Closed-walk bounds for the Γ-matrix Kitaev model on a five-coordinated tetragonal net, K = (1, 1, 1)

Spins 3/2, each with five anticommuting Hermitian matrices Γ that square to 1, sit on an infinite five-coordinated tetragonal net. Its 3D cell has eight sites (A1 to A8), and A6(0,−1,−1) is A6 shifted by (0,−1,−1) cells. Each cell's 20 bonds form three symmetry classes:
class 1, K₁ = 1: A1–A4, A2–A6(0,−1,−1), A3–A8(−1,0,0), A5–A7(−1,−1,0) (making dimers)
class 2, K₂ = 1: A1–A2, A1–A3, A2–A5, A3–A5, A4–A6, A4–A8, A6–A7, A7–A8 (making squares)
class 3, K₃ = 1: A1–A1(0,0,1), A2–A2(0,0,1), A3–A3(0,0,1), A4–A4(0,0,1), A5–A5(0,0,1), A6–A6(0,0,1), A7–A7(0,0,1), A8–A8(0,0,1) (making chains)
A site uses a different Γ for each of its bonds in H = Σ K ΓᵢΓⱼ. Bound the ground-state energy per site, e, without assuming a flux sector.

Bounds are rounded outwards (lower ones down, upper ones up), and any percentage after “over” down. Gaps come from the printed bounds.

Kitaev's mapping turns H into free Majorana fermions with conserved bond signs uᵢⱼ = −uⱼᵢ = ±1. For the best signs, e = −⟨|ε|⟩/2, averaged over the eigenvalues ε of Mᵢⱼ = iKuᵢⱼ. Row sums show |ε| ≤ 5. The moments μₙ = ⟨εⁿ⟩ count closed walks, and odd loops cancel against their reverses. Let w₁, w₂, w₃ be the mean product of iu around these loops, from −1 (π flux) to 1:
w₁: A1–A2–A2(0,0,1)–A1(0,0,1), eight squares a cell
w₂: A1–A4–A4(0,0,1)–A1(0,0,1), four squares a cell
w₃: A1–A2–A5–A3, two squares a cell
With ΣK² = 5 at A1,
  μ₂ = 5
  μ₄ = 45 + 8w₁ + 4w₂ + 2w₃
  μ₆ = 485 + 192w₁ + 96w₂ + 48w₃ + 90v
where −1 ≤ v ≤ 1 averages the 60 further loops a cell that 6 steps can trace.

Cauchy–Schwarz gives e ≥ −√μ₂/2 ≥ −1.1181. An even polynomial that touches t = |ε| from above at 2 and 3 uses more:
  1116 + 583t² − 32t⁴ + t⁶ − 1500t = (t − 2)²(t − 3)²(31 + 10t + t²) ≥ 0.
Averaging gives 1500⟨|ε|⟩ ≤ 3076 − 64w₁ − 32w₂ − 16w₃ + 90v, which is at most 3278, at w₁ = −1, w₂ = −1, w₃ = −1 and v = 1. So e ≥ −1639/1500 > −1.0927.

For a trial sector, take u = 1 along each bond as listed, but −1 on A1–A3, A1–A1(0,0,1), A5–A5(0,0,1), A6–A6(0,0,1), A8–A8(0,0,1), A2(0,1,0)–A5(0,1,0), A1(0,1,0)–A1(0,1,1), A5(0,1,0)–A5(0,1,1), A6(0,1,0)–A6(0,1,1) and A8(0,1,0)–A8(0,1,1), repeated by (1,1,0), (1,−1,−1) and (0,0,1). Then w₁ = −1, w₂ = −1 and w₃ = −1, and this sector has μ₄ = 31 and μ₆ = 215. Hölder's inequality gives e ≤ −√(μ₂³/μ₄)/2 ≤ −1.0040, and polynomials under |ε| of degree 8 and 32 give −1.0574 and −1.0749. An uncertified band sum is −1.0751.

Any even polynomial above |ε| on [0, 5] bounds e from below once every loop is given its worst flux. A linear program picks one of each degree, and Sturm's theorem checks it. The last two columns describe the uncertified optimum, and like the gap they use the loop relations.
degree | loop types | e ≥ | with loop relations | relative gap to −1.0749 | touches at t | w₁, w₂, w₃
2 | 0 | −1.1181 | −1.1181 | 4.0% | 2.2 | –
4 | 3 | −1.1050 | −1.1050 | 2.8% | 2.2, 5.0 | −1, −1, −1
6 | 9 | −1.0925 | −1.0817 | 0.63% | 1.6, 2.8 | −0.99, −0.99, −0.99
8 | 39 | −1.0925 | −1.0805 | 0.52% | 1.5, 2.7, 5.0 | −1, −1, −1
10 | 245 | −1.0925 | −1.0778 | 0.27% | 1.4, 2.5, 3.4 | −0.99, −0.99, −0.99
The 7200 loop relations at degree 10 are among the linear inequalities that follow when two loops' signs fix that of a third.

The best lower bound is the table's entry for degree 10 with loop relations, from a separate polynomial that isn't printed. So −1.0778 ≤ e ≤ −1.0749. At degree 10 with the loop relations, w₁ ≥ −0.91 would force e ≥ −1.0747, so over 95% of those squares have π flux; and w₂ ≥ −0.85 would force e ≥ −1.0747, so over 92% of those squares have π flux; and w₃ ≥ −0.74 would force e ≥ −1.0748, so over 87% of those squares have π flux.